Bounds on the charge dispersion of a superconducting island with Josephson energy cos 2φ + 30 cos 3φ

A superconducting island has H = 4(n − g)² + V in units of its charging energy e²/2C, with V = cos 2φ + 30 cos 3φ. The phase φ has period 2π, and n = −i d/dφ counts Cooper pairs, with no cut-off. The offset charge is g. V has local minima of −30.5 at φ ≈ ±1.05; a local minimum of −29.0 at φ = π; local maxima of 29.5 at φ ≈ ±2.10; a local maximum of 31.0 at φ = 0. Bound the charge dispersion, Δ, which is the ground energy at g = ½ minus that at g = 0.

Bounds, including derived ones, are rounded outwards (lower ones down, upper ones up). The relative width of Δ's interval comes from the printed numbers.

Gauging g away makes ψ periodic at g = 0 and antiperiodic at g = ½. Let E₀ be the lowest periodic level, and E₊ and E₋ the lowest even and odd antiperiodic ones, so that Δ = min(E₊, E₋) − E₀. In z = cos φ, V = 120z³ + 2z² − 90z − 1. Each of these states has the sign of a known function G, so μₜ = ∫zᵗ Gψ dφ are moments of a positive measure (Handy and Bessis). Write (H − E)Gh = GR, with primes for d/dz. Then ∫GRψ = 0 for h = zᵗ is their recursion, and their Hankel minors are nonnegative.
For E₀, with G = 1 and μ₀ = 1:
  R = (4z² − 4)h″ + 4zh′ + (120z³ + 2z² − 90z − 1 − E)h
  120μₜ₊₃ + 2μₜ₊₂ − 90μₜ₊₁ + [(2t + 1)(2t − 1) − E]μₜ − 4t(t − 1)μₜ₋₂ = 0
  μ₃ = (1 + E + 90μ₁ − 2μ₂)/120
  μ₄ = (−1 − E − 270μ₁ + 60Eμ₁ + 5402μ₂)/7200
  μ₅ = (31501 + 2701E + 243270μ₁ − 60Eμ₁ − 64802μ₂ + 3600Eμ₂)/432000
  μ₂μ₄ − μ₃² = (−1 − 2E − E² − 180μ₁ − 180Eμ₁ + 2μ₂ + 2Eμ₂ − 8100μ₁² − 180μ₁μ₂ + 120Eμ₁μ₂ + 10800μ₂²)/14400 ≥ 0
For E₊, with G = cos(φ/2) and μ₀ = 1:
  R = (4z² − 4)h″ + (8z − 4)h′ + (120z³ + 2z² − 90z − E)h
  120μₜ₊₃ + 2μₜ₊₂ − 90μₜ₊₁ + [4t(t + 1) − E]μₜ − 4tμₜ₋₁ − 4t(t − 1)μₜ₋₂ = 0
  μ₃ = (E + 90μ₁ − 2μ₂)/120
  μ₄ = (240 − E − 570μ₁ + 60Eμ₁ + 5402μ₂)/7200
  μ₅ = (28560 + 2701E + 272370μ₁ − 60Eμ₁ − 97202μ₂ + 3600Eμ₂)/432000
  μ₂μ₄ − μ₃² = (−E² − 180Eμ₁ + 480μ₂ + 2Eμ₂ − 8100μ₁² − 780μ₁μ₂ + 120Eμ₁μ₂ + 10800μ₂²)/14400 ≥ 0
For E₋, with G = sin(φ/2) and μ₀ = 1:
  R = (4z² − 4)h″ + (8z + 4)h′ + (120z³ + 2z² − 90z − E)h
  120μₜ₊₃ + 2μₜ₊₂ − 90μₜ₊₁ + [4t(t + 1) − E]μₜ + 4tμₜ₋₁ − 4t(t − 1)μₜ₋₂ = 0
  μ₃ = (E + 90μ₁ − 2μ₂)/120
  μ₄ = (−240 − E − 570μ₁ + 60Eμ₁ + 5402μ₂)/7200
  μ₅ = (29040 + 2701E + 214770μ₁ − 60Eμ₁ − 97202μ₂ + 3600Eμ₂)/432000
  μ₂μ₄ − μ₃² = (−E² − 180Eμ₁ − 480μ₂ + 2Eμ₂ − 8100μ₁² − 780μ₁μ₂ + 120Eμ₁μ₂ + 10800μ₂²)/14400 ≥ 0

An h with R > 0 contradicts this, and so excludes E. For G = 1 and E = −11.4,
  h = z⁷ + 100z⁶ − 150z⁴ − 120z³ + 55z² + 90z + 44
  h′ = 7z⁶ + 600z⁵ − 600z³ − 360z² + 110z + 90
  h″ = 42z⁵ + 3000z⁴ − 1800z² − 720z + 110
  R = 120z¹⁰ + 12002z⁹ + 110z⁸ − 26793.6z⁷ + 740z⁶ + 19692z⁵ − 1450z⁴ − 5058z³ + 640z² + 216z + 17.6
R is positive for −1 < z < 1, with minimum 2.2 at z ≈ 0.467. As h > 0 too, the local energy E + R/h exceeds E, and E₀ > −11.4 (Barta).
For G = 1 and E = −9,
  h = −z⁷ − 30z⁶ − 6z⁵ + 52z⁴ + 47z³ − 18z² − 35z − 14.6
  h′ = −7z⁶ − 180z⁵ − 30z⁴ + 208z³ + 141z² − 36z − 35
  h″ = −42z⁵ − 900z⁴ − 120z³ + 624z² + 282z − 36
  R = −120z¹⁰ − 3602z⁹ − 690z⁸ + 8724z⁷ + 1724z⁶ − 7226z⁵ − 1122z⁴ + 2346z³ + 192.8z² − 234z + 27.2
R is positive for −1 < z < 1, with minimum 2.2 at z ≈ −0.981. Here h < 0, so the local energy E + R/h is below E, and E₀ < −9.
For G = cos(φ/2) and E = −11,
  h = −z⁷ + 30z⁶ + 20z⁵ − 50z⁴ − 60z³ + 8z² + 39.2z + 21.8
  h′ = −7z⁶ + 180z⁵ + 100z⁴ − 200z³ − 180z² + 16z + 39.2
  h″ = −42z⁵ + 900z⁴ + 400z³ − 600z² − 360z + 16
  R = −120z¹⁰ + 3598z⁹ + 2550z⁸ − 8895z⁷ − 3702z⁶ + 7408z⁵ + 1570z⁴ − 2365.6z³ − 84.4z² + 158.8z + 19
R is positive for −1 < z < 1, with minimum 0.15 at z ≈ 0.884. Also h > 0, so E₊ > −11.
For G = cos(φ/2) and E = −9,
  h = z⁷ − 200z⁶ − 200z⁵ + 410z⁴ + 500z³ − 46z² − 342z − 171.7
  h′ = 7z⁶ − 1200z⁵ − 1000z⁴ + 1640z³ + 1500z² − 92z − 342
  h″ = 42z⁵ − 6000z⁴ − 4000z³ + 4920z² + 3000z − 92
  R = 120z¹⁰ − 23998z⁹ − 24490z⁸ + 67033z⁷ + 43392z⁶ − 62588z⁵ − 21642z⁴ + 20792z³ + 3238.6z² − 1993z + 190.7
R is positive for −1 < z < 1, with minimum 13 at z ≈ 0.749. Here h changes sign at z ≈ −0.816. Kept only where h < 0, so that hR < 0, the test function is a trial state of energy below E, so E₊ < −9.
Together these prove only E₊ − E₀ < 2.4. The table has the best bounds found as more moments are used, each with an exactly checked h. Diagonalization guides the search for E.

moments up to | E₀ | E₊ | E₋ | Δ | seconds
z⁴ | [−30.17, 30.11] | [−29.60, 31.70] | [−28.63, 30.69] | ≤ 60.9 | 0.09
z⁶ | [−17.09, 0.05] | [−16.70, 6.72] | [−16.65, 1.94] | ≤ 19.1 | 0.09
z⁸ | [−16.99, 0.05] | [−12.92, −8.14] | [−13.58, −6.13] | ≤ 8.85 | 0.1
z¹⁰ | [−11.07, −9.39] | [−10.73, −9.27] | [−10.38, −9.08] | ≤ 1.8 | 0.1
z¹² | [−10.33, −10.19] | [−10.148, −10.065] | [−9.76, −9.57] | [0.042, 0.265] | 0.1
z¹⁶ | [−10.2630, −10.2607] | [−10.1076, −10.1058] | [−9.6754, −9.6735] | [0.1531, 0.1572] | 0.2
z²⁰ | [−10.261837, −10.261811] | [−10.1067658, −10.1067612] | [−9.6744462, −9.6744375] | [0.1550452, 0.1550758] | 0.3

The last interval for Δ has a width of 2.0×10⁻⁴ times its midpoint. At g = ½ the ground state is even about φ = 0 in this gauge, and the first excitation energy lies in [0.4323150, 0.4323283].

The same method gives Δ as the capacitance is scaled, with V and the unit of energy kept.

factor | Δ
0.5 | [1.19588, 1.19626]
1 | [0.1550452, 0.1550758]
2 | [0.00242903, 0.00242953]
3 | [0.000077755, 0.000077793]